Density-matrix bounds for HCS as the C–H bond stretches, (7e, 7o)

The model geometry is Cs, with these bond lengths in Å: C–S 1.56; C–H 1.10. Angle: H–C–S 133°. From there C–H is set to r = 0.9, 1.1, 1.3, 1.6, 1.9, 2.2 and 2.8 Å, the pieces moving rigidly. At each point H is the Coulomb Hamiltonian of 7 electrons in the 7 natural orbitals of a ²A′ CASSCF/cc-pVDZ solution, with 8 inner orbitals (6 a′, 2 a″) kept full. This finite model is defined by its integrals in double precision, and its lower bounds say nothing about the continuum.

Orbitals at 1.1 Å (Cs labels; main atomic weights; outer means beyond the valence shells):
1 (a′): in-plane π(C–S); S 3p 60%, C 2s 19%
2 (a′): σ(C–S); S 3p 51%, C 2s 26%
3 (a′): σ(C–H); C 2p 48%, H 1s 34%
4 (a′): in-plane π*(C–S); C 2p 55%, S 3p 30%
5 (a′): σ*(C–S); S 3p 40%, C 2p 22%, C 2s 19%
6 (a′): σ*(C–H); H 1s 53%, C 2p 30%
7 (a″): partly outer

E(r) is H's lowest doublet eigenvalue, in millihartree (mEh) from −435.897 hartree. The correlation energy will mean its depth below Φ, the high-spin determinant of these orbitals with most weight in that state. How do the lower bounds hold up along this path, and what do they prove about its shape?

Energy bounds are rounded outwards (lower ones down, upper ones up). The gaps and percentages that follow come from the printed numbers.

⟨H⟩ is linear in the one- and two-electron density matrices (the moments), so its minimum under conditions that every state obeys is a lower bound, here certified in interval arithmetic. The minimizing moments are called the optimum. With annihilators a, occupations n = a†a and their total N, ⟨B†B⟩ ≥ 0 for any linear combination B of monomials aa (D), a†a† (Q) or a†a (G). For aaa (T1) or a†aa (T2), the three-electron terms cancel in ⟨B†B + BB†⟩ ≥ 0. With S_z = S = 1/2, the sum rules are ⟨X(N↑ − 4)⟩ = ⟨X(N↓ − 3)⟩ = ⟨XS₊⟩ = 0 for X = 1 or a†a.

Full CI gives the trial state Ψ (²A′), which is numerically exact, so the gaps below are the lower bounds' own slack.
r | natural occupations | weight of Φ | correlation energy | E ≤
0.9 Å | 1.99 1.99 1.98 1.01 0.02 0.01 0.01 | 0.98 | 43.0 | −7.047
1.1 Å | 1.99 1.98 1.97 1.01 0.02 0.02 0.01 | 0.97 | 47.5 | −47.094
1.3 Å | 1.98 1.98 1.96 1.00 0.04 0.02 0.01 | 0.96 | 55.8 | −33.440
1.6 Å | 1.98 1.97 1.93 1.00 0.08 0.02 0.02 | 0.92 | 75.7 | 1.840
1.9 Å | 1.98 1.95 1.93 1.00 0.08 0.03 0.03 | 0.92 | 75.8 | 13.492
2.2 Å | 1.98 1.95 1.94 1.00 0.07 0.03 0.03 | 0.93 | 70.7 | 10.012
2.8 Å | 1.98 1.95 1.94 1.00 0.07 0.03 0.02 | 0.94 | 69.8 | 4.564

Lower bounds, with each gap as a share of the correlation energy:
r | DQ | DQG | DQG+T1 | DQG+T1+T2
0.9 Å | −96.6 (208%) | −12.65 (13%) | −8.816 (4.1%) | −7.111 (0.15%)
1.1 Å | −158.7 (235%) | −53.14 (13%) | −48.819 (3.6%) | −47.185 (0.19%)
1.3 Å | −199.8 (298%) | −41.92 (15%) | −35.80 (4.2%) | −33.611 (0.31%)
1.6 Å | −213 (284%) | −8.21 (13%) | −1.44 (4.3%) | 1.555 (0.38%)
1.9 Å | −237 (330%) | 3.83 (13%) | 10.15 (4.4%) | 13.192 (0.40%)
2.2 Å | −258 (379%) | 2.27 (11%) | 7.29 (3.9%) | 9.771 (0.34%)
2.8 Å | −281 (409%) | −1.76 (9.1%) | 2.31 (3.2%) | 4.368 (0.28%)
mean seconds | 0.5 | 0.8 | 1.5 | 10

Next is the DQG optimum, uncertified. An eigenvalue is the least value of a condition's mean square over B with coefficients of norm 1 (– if above −10⁻⁵).
r | DQG gap | largest difference from Ψ's occupations | T1 eigenvalue | T2 eigenvalue | gap closed by T1
0.9 Å | 5.603 | 0.0047 | −0.0033 | −0.0057 | 68%
1.1 Å | 6.046 | 0.0059 | −0.0042 | −0.0072 | 71%
1.3 Å | 8.48 | 0.016 | −0.0086 | −0.015 | 72%
1.6 Å | 10.05 | 0.019 | −0.012 | −0.019 | 67%
1.9 Å | 9.662 | 0.018 | −0.012 | −0.019 | 65%
2.2 Å | 7.742 | 0.016 | −0.0096 | −0.014 | 65%
2.8 Å | 6.324 | 0.012 | −0.0083 | −0.011 | 64%

At 1.1 Å, Ψ has the leading weights |2221000⟩ 0.971, |2201020⟩ 0.0052, |1122100⟩ 0.0035 (digits are occupations of that point's natural orbitals, in order). The DQG optimum violates T1, for example on orbitals 1 [in-plane π(C–S)], 2 [σ(C–S)], 3 [σ(C–H)] and 5 [σ*(C–S)]. Take B₁ = a₅↓a₃↓a₁↓ and B₂ = a₅↓a₂↓a₁↓ (braces are anticommutators).
rounded mean of | Ψ | DQG
{B₁†, B₁} = n₁↓n₃↓n₅↓ + (1−n₁↓)(1−n₃↓)(1−n₅↓) = 1 − n₁↓ − n₃↓ − n₅↓ + n₁↓n₃↓ + n₁↓n₅↓ + n₃↓n₅↓ | 0.0044 | 0.0050
{B₂†, B₂} = n₁↓n₂↓n₅↓ + (1−n₁↓)(1−n₂↓)(1−n₅↓) | 0.0012 | 0.0004
{B₁†, B₂} = [n₁↓n₅↓ − (1−n₁↓)(1−n₅↓)]a†₃↓a₂↓ = −(1 − n₁↓ − n₅↓)a†₃↓a₂↓ | 0.0017 | 0.0026
In the last column the cross term's size exceeds the Cauchy–Schwarz limit √(0.0050×0.0004) = 0.0014. For B = B₁ − 2B₂, ⟨B†B + BB†⟩ = 0.0050 + 4×0.0004 − 4×0.0026 = −0.0038, against 0.0024 in Ψ. Alone, this 2×2 block gives E ≥ −53.12, closing 0.3% of the gap.

That optimum also violates T2, for example on orbitals 5 [σ*(C–S)] and 7 [partly outer]. For B = a†₇↑a₇↓a₅↑, {B†, B} = n₅↑(1−n₇↑)n₇↓ + (1−n₅↑)n₇↑(1−n₇↓) = n₇↑ − n₅↑n₇↑ + n₅↑n₇↓ − n₇↑n₇↓ has the rounded mean 0.0000 in Ψ, but −0.0006 in that optimum. Alone, this inequality gains next to nothing.

At 1.6 Å, where the DQG gap is largest in mEh, Ψ has the leading weights |2221000⟩ 0.922, |2211100⟩ 0.021, |2201200⟩ 0.0089. The DQG optimum violates T1, for example on orbitals 1 [σ(C–S)], 3 [σ(C–H)], 5 [σ*(C–H)] and 7 [π*(C–S)]. Take B₁ = a₇↑a₅↓a₅↑, B₂ = a₇↑a₅↑a₁↓ and B₃ = a₇↑a₅↑a₃↓.
rounded mean of | Ψ | DQG
{B₁†, B₁} = n₅↑n₅↓n₇↑ + (1−n₅↑)(1−n₅↓)(1−n₇↑) = 1 − n₅↑ − n₅↓ − n₇↑ + n₅↑n₅↓ + n₅↑n₇↑ + n₅↓n₇↑ | 0.9334 | 0.9358
{B₂†, B₂} = n₁↓n₅↑n₇↑ + (1−n₁↓)(1−n₅↑)(1−n₇↑) | 0.0064 | 0.0111
{B₃†, B₃} = n₃↓n₅↑n₇↑ + (1−n₃↓)(1−n₅↑)(1−n₇↑) | 0.0072 | 0.0031
{B₁†, B₂} = −[n₅↑n₇↑ − (1−n₅↑)(1−n₇↑)]a†₅↓a₁↓ = (1 − n₅↑ − n₇↑)a†₅↓a₁↓ | 0.0003 | 0.0027
{B₁†, B₃} = −[n₅↑n₇↑ − (1−n₅↑)(1−n₇↑)]a†₅↓a₃↓ = (1 − n₅↑ − n₇↑)a†₅↓a₃↓ | 0.0584 | 0.0584
{B₂†, B₃} = [n₅↑n₇↑ − (1−n₅↑)(1−n₇↑)]a†₁↓a₃↓ = −(1 − n₅↑ − n₇↑)a†₁↓a₃↓ | −0.0026 | −0.0073
For B = B₁ − 5B₂ − 10B₃, the last column gives ⟨B†B + BB†⟩ = 0.9358 + 25×0.0111 + 100×0.0031 − 10×0.0027 − 20×0.0584 − 100×0.0073 = −0.4017, against 0.3824 in Ψ. Alone, this 3×3 block gives E ≥ −8.14, closing 0.7% of the gap.

That optimum also violates T2, for example on orbitals 1 [σ(C–S)], 4 [mixed], 6 [σ*(C–S)] and 7 [π*(C–S)]. Take B₁ = a†₇↓a₆↓a₄↓, B₂ = a†₁↑a₇↑a₁↓ and B₃ = a†₆↑a₇↑a₆↓, with {B₁†, B₂} = 0.
rounded mean of | Ψ | DQG
{B₁†, B₁} = n₄↓n₆↓(1−n₇↓) + (1−n₄↓)(1−n₆↓)n₇↓ = n₇↓ + n₄↓n₆↓ − n₄↓n₇↓ − n₆↓n₇↓ | 0.0123 | 0.0153
{B₂†, B₂} = (1−n₁↑)n₁↓n₇↑ + n₁↑(1−n₁↓)(1−n₇↑) | 0.0062 | 0.0042
{B₃†, B₃} = (1−n₆↑)n₆↓n₇↑ + n₆↑(1−n₆↓)(1−n₇↑) | 0.0081 | 0.0013
{B₁†, B₃} = [n₆↓ + (1−n₆↓)]a†₄↓a†₆↑a₇↓a₇↑ = a†₄↓a†₆↑a₇↓a₇↑ | 0.0024 | 0.0053
{B₂†, B₃} = [n₇↑ + (1−n₇↑)]a†₁↓a†₆↑a₆↓a₁↑ = a†₁↓a†₆↑a₆↓a₁↑ | −0.0030 | −0.0027
For B = B₁ − B₂ − 2B₃, the last column gives ⟨B†B + BB†⟩ = 0.0153 + 0.0042 + 4×0.0013 − 4×0.0053 − 4×0.0027 = −0.0073, against 0.0293 in Ψ. Alone, this 3×3 block gains next to nothing.

At 2.8 Å, Ψ has the leading weights |2221000⟩ 0.938, |2201200⟩ 0.020, |2021020⟩ 0.015. The DQG optimum violates T2, for example on orbitals 4 [H 1s] and 5 [in-plane π*(C–S)]. For B = a†₅↓a₄↓a₄↑, {B†, B} = n₄↑n₄↓(1−n₅↓) + (1−n₄↑)(1−n₄↓)n₅↓ = n₅↓ + n₄↑n₄↓ − n₄↑n₅↓ − n₄↓n₅↓ has the mean 0.0003 in Ψ, but −0.0019 in that optimum. Alone, this inequality, the better of two tried, gives E ≥ −1.71, closing 0.8% of the gap.

One point's lower bound and another's upper bound enclose E(2.8 Å) − E(1.1 Å), which the trial energies put at 51.658.
conditions | at least | at most | width over that
DQG | −1.76 − (−47.094) = 45.334 | 4.564 − (−53.14) = 57.704 | 24%
DQG+T1 | 2.31 − (−47.094) = 49.404 | 4.564 − (−48.819) = 53.383 | 7.7%
DQG+T1+T2 | 4.368 − (−47.094) = 51.462 | 4.564 − (−47.185) = 51.749 | 0.56%
DQG proves that 1.1 Å is the lowest of these points in this orbital space, whereas DQ cannot rule out 0.9 Å, 1.3 Å, 1.6 Å, 1.9 Å, 2.2 Å or 2.8 Å.